Boundary terms in a cluster bound for the spinless t–V model on the square-octagon lattice at n = 1/2

Spinless fermions move on an infinite two-dimensional lattice with sites A, B, C and D in each cell. Each cell's bonds, with the far end's cell offset in brackets, are of two types:
  α (in squares): A–B, A–D, B–C, C–D, with t = 1
  β (between squares): A–C(1,0), B–D(0,1), with t = 1.5
Each site has three bonds.

  H = Σ_bonds [−t T_ij + V q_i q_j],

with T_ij = c†_i c_j + h.c. and q_i = n_i − ½. Here V = 4. There are n = 1/2 fermions per site, or 2 per cell, and e is the ground-state energy per site.

Take the cluster A01 B10 A11 B11 C11 D11 D12, with sites numbered 1 to 7 in that order. Sites are named by position, so B10 is site B of cell (1,0). Which equalities between the means of equivalent operators raise its lower bound on e most, starting from equal weights?

Bounds are rounded outwards (lower ones down, upper ones up). Gaps and percentages come from the printed numbers.

Averaging a ground state over the lattice's symmetries keeps its energy and gives equivalent terms equal means. All sites are equivalent. So if a cluster operator h has the same total coefficient, for each type of term, as one cell of H, then 4e = ⟨h⟩, which is at least the lowest level λ of h over all sectors of particle number. Particle–hole symmetry makes a chemical potential unnecessary. A cluster's means refer to the lowest state of h, or to a mixture if there are several. The cluster has the bonds α 34 36 45 56, β 15 26 47. Equal weights give
  h = −(T_15 + T_26 + T_34 + T_36 + T_45 + T_47 + T_56) + 4(q_3 q_4 + q_3 q_6 + q_4 q_5 + q_5 q_6) + (8/3)(q_1 q_5 + q_2 q_6 + q_4 q_7),
and e ≥ −1.8455. The largest sector has 35 states. Some of the means that should agree are (uncertified)
  T_34 0.345, T_45 0.221;
  q_3 q_4 −0.196, q_4 q_5 −0.168;
  T_15 0.568, T_26 0.488;
  q_1 q_5 −0.235, q_2 q_6 −0.219.

Upper bounds come from trial states. Uncorrelated sites, filled at random, have energy 0. A Hartree–Fock state in a doubled cell (densities that differ by up to 0.89 on equivalent sites) gives e ≤ −1.7492. Separate strips holding 8/9 of the bonds, in matrix-product states of bond dimension 50, give e ≤ −1.5059. A gap is the distance from a lower bound to −1.7492, relative to the energy 1.7492 gained over the uncorrelated sites.

If operators F and G are equivalent in the lattice, a multiple of F − G may be added to h, and the best one forces ⟨F⟩ = ⟨G⟩. Below, operators are averaged over the permutations generated by (2 7)(4 6). For the five types of operator whose means disagree most, among simple ones on up to three orbitals, imposing just the most violated relation gives
  T_34 − T_45, with mean 0.124: e ≥ −1.8385;
  T_15 − T_26, with mean 0.080: e ≥ −1.8434;
  T_24 − T_13, with mean 0.037: e ≥ −1.8450;
  q_4 q_5 − q_3 q_4, with mean 0.028: e ≥ −1.8263;
  q_5 T_46 − q_3 T_46, with mean 0.0245: e ≥ −1.8427.
Each step below makes such trials and keeps the best, reoptimizing all coefficients. An arrow is a translation, and ~ another symmetry.
step | F | G | their sites | ⟨F⟩, ⟨G⟩ before | both after | lower bound | its rise as a share of the starting gap
1 | q_4 q_5 | q_3 q_4 | B11 C11 ~ A11 B11 | −0.168, −0.196 | −0.183 | −1.8263 | 20%
2 | q_2 q_4 | q_1 q_3 | B10 B11 ~ A01 A11 | −0.159, −0.190 | −0.170 | −1.8198 | 6.7%
3 | T_34 | T_45 | A11 B11 ~ B11 C11 | 0.334, 0.232 | 0.276 | −1.8145 | 5.5%
4 | q_3 T_14 | q_4 T_25 | A11 A01 B11 ~ B11 B10 C11 | 0.025, 0.017 | 0.019 | −1.8134 | 1.1%
5 | T_15 | T_26 | A01 C11 ~ B10 D11 | 0.476, 0.471 | 0.472 | −1.8133 | 0.1%
6 | T_24 | T_13 | B10 B11 ~ A01 A11 | −0.058, −0.065 | −0.059 | −1.8133 | 0%

At step 2 the largest mismatch, 0.076 between T_24 and T_13, would have gained 0.0011, against 0.0065 for the one kept. Steps 2, 4 and 6 bring in operators that h did not contain. Rounded to three decimals, the final certificate adds to h
  3.119(q_4 q_5 − q_3 q_4) + 2.57(q_2 q_4 − q_1 q_3) + 0.418(T_34 − T_45) + 0.696(q_3 T_14 − q_4 T_25) + 0.13(T_15 − T_26) + 0.019(T_24 − T_13).
With 0, 1, 2, … fermions the lowest levels are about 6.00, −2.39, −7.16, −7.253, −7.253, −7.16, −2.39, 6.00. The proved minimum gives e ≥ −7.2531/4 ≥ −1.8133.

Optimizing the weights of H's terms imposes 4 relations and gives −1.8190. Whole families add to that:
family | more relations | lower bound | share of that gap closed
+ q_k T_ij | 14 | −1.8132 | 8.3%
+ q_i q_j | 4 | −1.8132 | 8.3%
+ T_ij | 1 | −1.8167 | 3.3%
+ the families on up to two orbitals together | 5 | −1.8132 | 8.3%
+ the families on up to three orbitals together | 19 | −1.8132 | 8.3%
The single families' largest mismatches at the optimized weights are q_1 T_35 0.058 against q_2 T_46 0.039; q_2 q_4 −0.170 against q_1 q_3 −0.186; T_24 −0.068 against T_13 −0.202.
The last row took 0.1 s from a warm start, and the six chosen relations reach 99.7% of its gain over their starting point.

The gap 0.0640 of the best bound splits among the terms of H by the difference of their uncertified means:
term | coefficient per site | mean in the bound | in the best trial state | part of the gap
T_ij on α bonds | −1 | 0.2731 | 0.2101 | 0.0630
q_i q_j on α bonds | 4 | −0.1842 | −0.2069 | −0.0908
T_ij on β bonds | −0.75 | 0.4721 | 0.3462 | 0.0944
q_i q_j on β bonds | 2 | −0.2245 | −0.2259 | −0.0028
These approximate parts add up to 0.0638.

Result: −1.8132 ≤ e ≤ −1.7492, a gap of 3.7%. The lower bound comes from adding the family q_k T_ij, by a separate certificate that is not shown.